A two-dimensional donor in a disc with a magnetic field and a flux line: local-energy bounds

In effective atomic units, H = ½(−i∇ + A)² − 1/r acts in the 2D continuum region r < 6, with ψ = 0 at r = 6. The vector potential A_φ = 0.125r + 0.5/r describes a uniform field B = 0.25 and a line of 0.5 flux quanta at the centre. States go as e^(imφ). The wave function is regular at r = 0. Bound E, the lowest level with m = −2, from both sides. Levels are counted within that sector.

Bounds, including intermediate ones, are rounded outwards (lower ones down, upper ones up). Gaps and shortfalls come from the printed numbers.

Here ½(m/r + A_φ)² = 1.125/r² − 0.1875 + 0.0078125r², so the kinetic energy has angular momentum 3/2. The terms −0.1875 + 0.0078125r² are at least −0.1875. Removing the wall at r = 6 lowers every level, to the Coulomb level n = 3/2 + 1/2 = 2, so E ≥ −1²/(2·2²) − 0.1875 = −0.3125. A share 0.67 of the kinetic energy holds −1/r above its level n = 2, −0.125/0.67. The other 0.33 sees the empty cavity, whose lowest level exceeds 0.2804, so E ≥ 0.33·0.2804 − 0.125/0.67 − 0.1875 ≥ −0.2816. The tangent 1/r ≤ 1/r² + 1/4 turns the empty cavity's Bessel order 3/2 into 1/2. That function's first positive zero exceeds 3.141, so E ≥ 3.141²/72 − 1/4 − 0.1875 ≥ −0.3005.

Put r = 6x and write the radial function as r^(3/2) f(x). On 0 < x < 1,
  Hf = [−4x f″ − 16f′ − (48 + 54x − 81x³)f]/(288x).
The boundary condition is f(1) = 0. If f > 0 inside, E lies between the extremes of the local energy e = Hf/f (Barta). For e to stay finite, f needs f′(0) = −3f(0) (the cusp) and f″(1) = −4f′(1).

For f = a₀ + a₁x + a₂x² + a₃x³ that means 3a₀ + a₁ = 0, a₀ + a₁ + a₂ + a₃ = 0 and 2a₁ + 5a₂ + 9a₃ = 0, so f = 1 − 3x + 3x² − x³ = (1 − x)(1 − 2x + x²). It has a multiple zero at an end, and gives no two-sided bound.

Degree 4 allows:
  f = (1 − x)(11 − 22x + 16x² − 4x³) = 11 − 33x + 38x² − 20x³ + 4x⁴,
  f′ = −33 + 76x − 60x² + 16x³,
  f″ = 76 − 120x + 48x²,
  288x·Hf = −530x + 1398x² − 649x³ − 1785x⁴ + 2862x⁵ − 1620x⁶ + 324x⁷,
  e = (−530 + 868x + 219x² − 1566x³ + 1296x⁴ − 324x⁵)/(3168 − 6336x + 4608x² − 1152x³).
Expand both polynomials in x^j(1 − x)^(5 − j):
j | numerator | denominator | ratio
0 | −530 | 3168 | −0.1673
1 | −1782 | 9504 | −0.1875
2 | −1609 | 10944 | −0.1470
3 | −1001 | 6336 | −0.1580
4 | −357 | 2016 | −0.1771
5 | −37 | 288 | −0.1285
The denominators are positive, so f has no other zero and e is a weighted mean of the ratios. Rows 1 and 5, rounded outwards, prove −0.1875 ≤ E ≤ −0.1284. Subdivision sharpens that to −0.1726 ≤ E ≤ −0.1284, with e least near x = 0.19.

Degree 9 does better:
  f = (1 − x)(103 − 206x + 149x² − 63x³ + 91x⁴ − 124x⁵ + 81x⁶ − 25x⁷ + 3x⁸) = 103 − 309x + 355x² − 212x³ + 154x⁴ − 215x⁵ + 205x⁶ − 106x⁷ + 28x⁸ − 3x⁹,
  f′ = −309 + 710x − 636x² + 616x³ − 1075x⁴ + 1230x⁵ − 742x⁶ + 224x⁷ − 27x⁸,
  f″ = 710 − 1272x + 1848x² − 4300x³ + 6150x⁴ − 4452x⁵ + 1568x⁶ − 216x⁷,
  288x·Hf = −4930x + 14910x² − 17899x³ + 13427x⁴ − 13521x⁵ + 14278x⁶ − 3364x⁷ − 11739x⁸ + 15237x⁹ − 8424x¹⁰ + 2268x¹¹ − 243x¹²,
  e = (−4930 + 9980x − 7919x² + 5508x³ − 8013x⁴ + 6265x⁵ + 2901x⁶ − 8838x⁷ + 6399x⁸ − 2025x⁹ + 243x¹⁰)/(29664 − 59328x + 42912x² − 18144x³ + 26208x⁴ − 35712x⁵ + 23328x⁶ − 7200x⁷ + 864x⁸).
Expand both polynomials in x^j(1 − x)^(10 − j):
j | numerator | denominator | ratio
0 | −4930 | 29664 | −0.166195
1 | −39320 | 237312 | −0.165689
2 | −139949 | 843840 | −0.165848
3 | −290164 | 1749024 | −0.165901
4 | −388169 | 2346624 | −0.165416
5 | −354489 | 2143584 | −0.165372
6 | −225339 | 1360800 | −0.165593
7 | −98808 | 597312 | −0.165421
8 | −28888 | 174816 | −0.165248
9 | −5166 | 31104 | −0.166088
10 | −429 | 2592 | −0.165509
Rows 0 and 8 prove −0.166195 ≤ E ≤ −0.165248. Subdivision sharpens that to −0.166195 ≤ E ≤ −0.165485, with e least at x = 0.

The next level in the sector is Δ ≈ 0.499 higher. Polynomials fitted to flatten e about a numerical solution's energy, checked exactly, give:
degree | lower | upper | gap/Δ | seconds
5 | −0.172 | −0.160 | 0.024 | 0.008
7 | −0.1667 | −0.1646 | 0.0042 | 0.01
9 | −0.165634 | −0.165599 | 7.0e-5 | 0.02
11 | −0.1656172 | −0.1656157 | 3.0e-6 | 0.02
14 | −0.1656164176 | −0.1656164149 | 5.4e-9 | 0.03

At E ≈ −0.1656 the eigenfunction's series begins 1 − 3x + 3.44x² − 2.03x³ + 1.40x⁴ − 1.86x⁵, and f/103 begins 1 − 3x + 3.45x² − 2.06x³ + 1.50x⁴ − 2.09x⁵. The printed f of degree 9 has ⟨r⟩ ≈ 2.891, against 2.891 for the eigenfunction (both uncertified). Its bounds are 0.0014 Δ apart, while its mean energy is only 4.1e-8 Δ above E (from unrounded values). The comparison bounds fall short of the best upper bound by 0.29 Δ (free atom), 0.23 Δ (shared kinetic energy) and 0.27 Δ (inverse-square tangent).

Local-energy bounds on the same level with ∂ψ/∂r = −σψ at r = 6:
σ | lower | upper
0 | −0.21402 | −0.21401
0.2 | −0.20164 | −0.20163
2 | −0.17596 | −0.17595
∞ (ψ = 0) | −0.16562 | −0.16561